Local energies for the spin-1/2 XXZ model on an open chain of seven sites

The bonds ⟨ij⟩ are 1–2, 2–3, 3–4, 4–5, 5–6, 6–7. H = Σ J [SᵢˣSⱼˣ + SᵢʸSⱼʸ + Δ SᵢᶻSⱼᶻ], in the sector whose total Sᶻ is N below its maximum. Enclose the lowest eigenvalue E₀ for
  (a) N = 2; J = 4; Δ = −1/2
  (b) N = 2; J = 4; Δ = 2

Bounds are rounded outwards (lower ones down, upper ones up). Percentages come from the rounded numbers as printed.

(a) Turn sites 2, 4 and 6 by π about z, which reverses the sign of the transverse terms (Marshall). No off-diagonal element is positive, so by Perron–Frobenius some ground state is nonnegative and has every symmetry. Up to the site permutation (1 7)(2 6)(3 5), the amplitudes (with their weights) are ψ₁ on ↓↓↑↑↑↑↑ (2), ψ₂ on ↓↑↓↑↑↑↑ (2), ψ₃ on ↓↑↑↓↑↑↑ (2), ψ₄ on ↓↑↑↑↓↑↑ (2), ψ₅ on ↓↑↑↑↑↓↑ (2), ψ₆ on ↓↑↑↑↑↑↓ (1), ψ₇ on ↑↓↓↑↑↑↑ (2), ψ₈ on ↑↓↑↓↑↑↑ (2), ψ₉ on ↑↓↑↑↓↑↑ (2), ψ₁₀ on ↑↓↑↑↑↓↑ (1), ψ₁₁ on ↑↑↓↓↑↑↑ (2), ψ₁₂ on ↑↑↓↑↓↑↑ (1). The weight w counts the configurations that share an amplitude. H is symmetric for the squared norm Σ wψ², and ⟨H⟩ = Σ wψ(Hψ)/Σ wψ². On the amplitudes, H acts as
  (Hψ)₁ = −2ψ₁ − 2ψ₂
  (Hψ)₂ = −2ψ₁ − 2ψ₃ − 2ψ₇
  (Hψ)₃ = −2ψ₂ − 2ψ₄ − 2ψ₈
  (Hψ)₄ = −2ψ₃ − 2ψ₅ − 2ψ₉
  (Hψ)₅ = −2ψ₄ − 2ψ₆ − 2ψ₁₀
  (Hψ)₆ = −4ψ₅ − ψ₆
  (Hψ)₇ = −2ψ₂ − ψ₇ − 2ψ₈
  (Hψ)₈ = −2ψ₃ − 2ψ₇ + ψ₈ − 2ψ₉ − 2ψ₁₁
  (Hψ)₉ = −2ψ₄ − 2ψ₈ + ψ₉ − 2ψ₁₀ − 2ψ₁₂
  (Hψ)₁₀ = −4ψ₅ − 4ψ₉ + ψ₁₀
  (Hψ)₁₁ = −2ψ₈ − ψ₁₁ − 2ψ₁₂
  (Hψ)₁₂ = −4ψ₉ − 4ψ₁₁ + ψ₁₂
The row sums are −4, −6, −6, −6, −6, −5, −5, −7, −7, −7, −5, −7, so E₀ ≥ −7 (Gershgorin).

For any positive ψ, the lowest level is a weighted average of the entry-by-entry ratios Hψ/ψ, as the overlap of ψ with that nonnegative ground state shows. So the least ratio is a lower bound (Barta), while ⟨H⟩ is an upper bound. ψ = (2, 3, 4, 5, 5, 4, 3, 5, 6, 6, 4, 6) gives Hψ = (−10, −18, −26, −30, −30, −24, −19, −29, −38, −38, −26, −34), with ratios of about −5, −6, −6.5, −6, −6, −6, −6.33, −5.8, −6.33, −6.33, −6.5, −5.67. The least gives E₀ ≥ −13/2 = −6.5, and ⟨H⟩ = (−40 − 108 − 208 − 300 − 300 − 96 − 114 − 290 − 456 − 228 − 208 − 204)/(8 + 18 + 32 + 50 + 50 + 16 + 18 + 50 + 72 + 36 + 32 + 36) = −116/19 ≤ −6.1052.

ψ = (3, 5, 7, 8, 8, 7, 5, 8, 10, 10, 7, 10) gives Hψ = (−16, −30, −42, −50, −50, −39, −31, −50, −62, −62, −43, −58), with ratios of about −5.33, −6, −6, −6.25, −6.25, −5.57, −6.2, −6.25, −6.2, −6.2, −6.14, −5.8. The least gives E₀ ≥ −25/4 = −6.25, and ⟨H⟩ = (−96 − 300 − 588 − 800 − 800 − 273 − 310 − 800 − 1240 − 620 − 602 − 580)/(18 + 50 + 98 + 128 + 128 + 49 + 50 + 128 + 200 + 100 + 98 + 100) = −7009/1147 ≤ −6.1107.

Hence −6.25 ≤ E₀ ≤ −6.1107, a gap of 3.4% of the trial energy's depth below the best unsymmetrized configuration (at −2). Numerically (uncertified) E₀ ≈ −6.1191, so the lower bound has 94% of the slack.

(b) Now
  (Hψ)₁ = 8ψ₁ − 2ψ₂
  (Hψ)₂ = −2ψ₁ − 2ψ₃ − 2ψ₇
  (Hψ)₃ = −2ψ₂ − 2ψ₄ − 2ψ₈
  (Hψ)₄ = −2ψ₃ − 2ψ₅ − 2ψ₉
  (Hψ)₅ = −2ψ₄ − 2ψ₆ − 2ψ₁₀
  (Hψ)₆ = −4ψ₅ + 4ψ₆
  (Hψ)₇ = −2ψ₂ + 4ψ₇ − 2ψ₈
  (Hψ)₈ = −2ψ₃ − 2ψ₇ − 4ψ₈ − 2ψ₉ − 2ψ₁₁
  (Hψ)₉ = −2ψ₄ − 2ψ₈ − 4ψ₉ − 2ψ₁₀ − 2ψ₁₂
  (Hψ)₁₀ = −4ψ₅ − 4ψ₉ − 4ψ₁₀
  (Hψ)₁₁ = −2ψ₈ + 4ψ₁₁ − 2ψ₁₂
  (Hψ)₁₂ = −4ψ₉ − 4ψ₁₁ − 4ψ₁₂
The row sums are 6, −6, −6, −6, −6, 0, 0, −12, −12, −12, 0, −12, so E₀ ≥ −12.

ψ = (1, 1, 1, 1, 1, 1, 1, 2, 3, 3, 1, 3) gives Hψ = (6, −6, −8, −10, −10, 0, −2, −20, −30, −28, −6, −28), with ratios of about 6, −6, −8, −10, −10, 0, −2, −10, −10, −9.33, −6, −9.33. The least gives E₀ ≥ −10, and ⟨H⟩ = (12 − 12 − 16 − 20 − 20 − 4 − 80 − 180 − 84 − 12 − 84)/(2 + 2 + 2 + 2 + 2 + 1 + 2 + 8 + 18 + 9 + 2 + 9) = −500/59 ≤ −8.4745.

ψ = (1, 1, 2, 3, 3, 1, 1, 5, 9, 9, 2, 8) gives Hψ = (6, −8, −18, −28, −26, −8, −8, −48, −86, −84, −18, −76), with ratios of about 6, −8, −9, −9.33, −8.67, −8, −8, −9.6, −9.56, −9.33, −9, −9.5. The least gives E₀ ≥ −48/5 = −9.6, and ⟨H⟩ = (12 − 16 − 72 − 168 − 156 − 8 − 16 − 480 − 1548 − 756 − 72 − 608)/(2 + 2 + 8 + 18 + 18 + 1 + 2 + 50 + 162 + 81 + 8 + 64) = −243/26 ≤ −9.3461.

Hence −9.6 ≤ E₀ ≤ −9.3461, a gap of 4.7% of the trial energy's depth below the best unsymmetrized configuration (at −4). Numerically E₀ ≈ −9.4275, so the lower bound has 68% of the slack.